14 s and d bosons between the U(5) and SU(3) limits: the lowest L = 8 level

In the interacting boson model of a nucleus, 14 bosons occupy one s and five d states. With n_d the number of d bosons, d̃_m = (−1)^m d_(−m) and T_k = [d† × d̃] coupled to rank k,
H = 11 n_d − Q·Q + 2 T₃·T₃, Q = d†s + s†d̃ − (√7/2) T₂,
in units of the quadrupole strength. Bound E, the lowest energy with angular momentum L = 8.

After allowing for any numerical error, bounds are rounded outwards (lower ones down, upper ones up), and gaps come from the printed numbers. In the pair matrices, diagonal elements are rounded down, and the others away from zero.

Q is a generator of SU(3), and Q·Q = C/2 − 3L(L + 1)/8, with the Casimir C = λ² + μ² + λμ + 3λ + 3μ. Also T₃·T₃ = τ(τ + 3)/2 − L(L + 1)/10, with τ the d bosons' seniority. So at L = 8, H = f − 0.5 C, with f = 11 n_d + τ(τ + 3) + 12.6, and E is at least the sum of the parts' minima. This L allows τ = 4, 5, 6, 7, 8, … with n_d = τ, τ + 2, …, and f is least at n_d = 4, τ = 4. With C ≤ 28·31 (at λ = 28, μ = 0), E ≥ 84.6 − 434 ≥ −349.40.

H is also a sum over 91 pairs, once one-body terms are shared among 13 partners. On the pair states (s², d²) of spin 0, (sd, d²) of spin 2 and d² of spin 4, the pair Hamiltonian, rounded so that its lowest eigenvalues can only fall, is [−0.7693, −4.4722; −4.4722, −7.4], [−1.5347, 3.7417; 3.7417, 5.65] and 1.1, with lowest eigenvalues ≥ −9.6518, −3.1294 and 1.1. So E ≥ 91·(−9.6518) ≥ −878.32. Fixing ⟨L·L⟩ = 72 gives −394.91. That optimum is no state, since its unrounded moments give ⟨|d†s − s†d̃|²⟩ ≈ −204 and ⟨T₃·T₃⟩ ≈ −47.

Squares of one-body operators can't be negative, so they can be subtracted from H first, as can any multiple of L·L − 72, which vanishes in this sector. The best choice, rounded, is O₁†·O₁ + 1.35 T₃·T₃ + 0.477 (L·L − 72), with O₁ = −0.34 d†s + 0.42 s†d̃ + 0.04 (√7/2) T₂. The pair matrices become [−0.4808, −3.8336; −3.8336, 1.7171], [−1.873, 3.7357; 3.7357, 5.9719] and −3.3689, with lowest eigenvalues ≥ −3.3699, −3.3673 and −3.3689. So E ≥ 91·(−3.3699) ≥ −306.67. Unrounded, the bound is −306.52. Reoptimized, it falls to −309.10 without the squares of rank 2 and −314.89 without T₃·T₃, while any other one kind can be left out to these digits.

The lowest L = 8 states of the three symmetry limits, and diagonalization (351 states), give upper bounds. The relaxations' moments are uncertified.
source | bound on E | ⟨n_d⟩ | ⟨n_d²⟩ | ⟨Q·Q⟩ | ⟨T₃·T₃⟩
U(5) vibrator | ≤ −89.39 | 4.00 | 16.00 | 147.00 | 6.80
O(6) γ-soft rotor | ≤ −171.89 | 7.00 | 52.00 | 262.50 | 6.80
SU(3) rotor | ≤ −274.23 | 9.43 | 91.85 | 407.00 | 14.50
diagonalization | ≤ −281.75 | 8.49 | 75.09 | 399.79 | 12.34
with squares (30 ms) | ≥ −306.52 | 8.55 | 81.50 | 400.55 | 0.00
pairs and L·L (20 ms) | ≥ −394.91 | 9.58 | 134.06 | 406.93 | −46.65
So −306.52 ≤ E ≤ −281.75, with the lower bound from the unrounded squares, which aren't printed. Relative to the quadrupole energy 399.79, the gaps are 17% for the separate Casimirs, 28% for pairs with ⟨L·L⟩ fixed and 6.2% with squares. Those last two fix only the mean of L·L, and mixing 18/203 of the true L = 28 level into the L = 0 one meets that at the energy (18/203)·100.10 + (185/203)·(−326.87) ≈ −289.01, which no positivity condition could exclude.

Two lower bounds and the upper bound, for even L up to 8:
L | Casimirs | with squares | E ≤
0 | −434.00 | −340.28 | −326.87
2 | −417.95 | −337.50 | −323.00
4 | −398.50 | −331.01 | −314.05
6 | −375.65 | −320.72 | −300.21
8 | −349.40 | −306.52 | −281.75
E(2) − E(0) lies between −10.63 and 17.28, so these bounds don't order the two.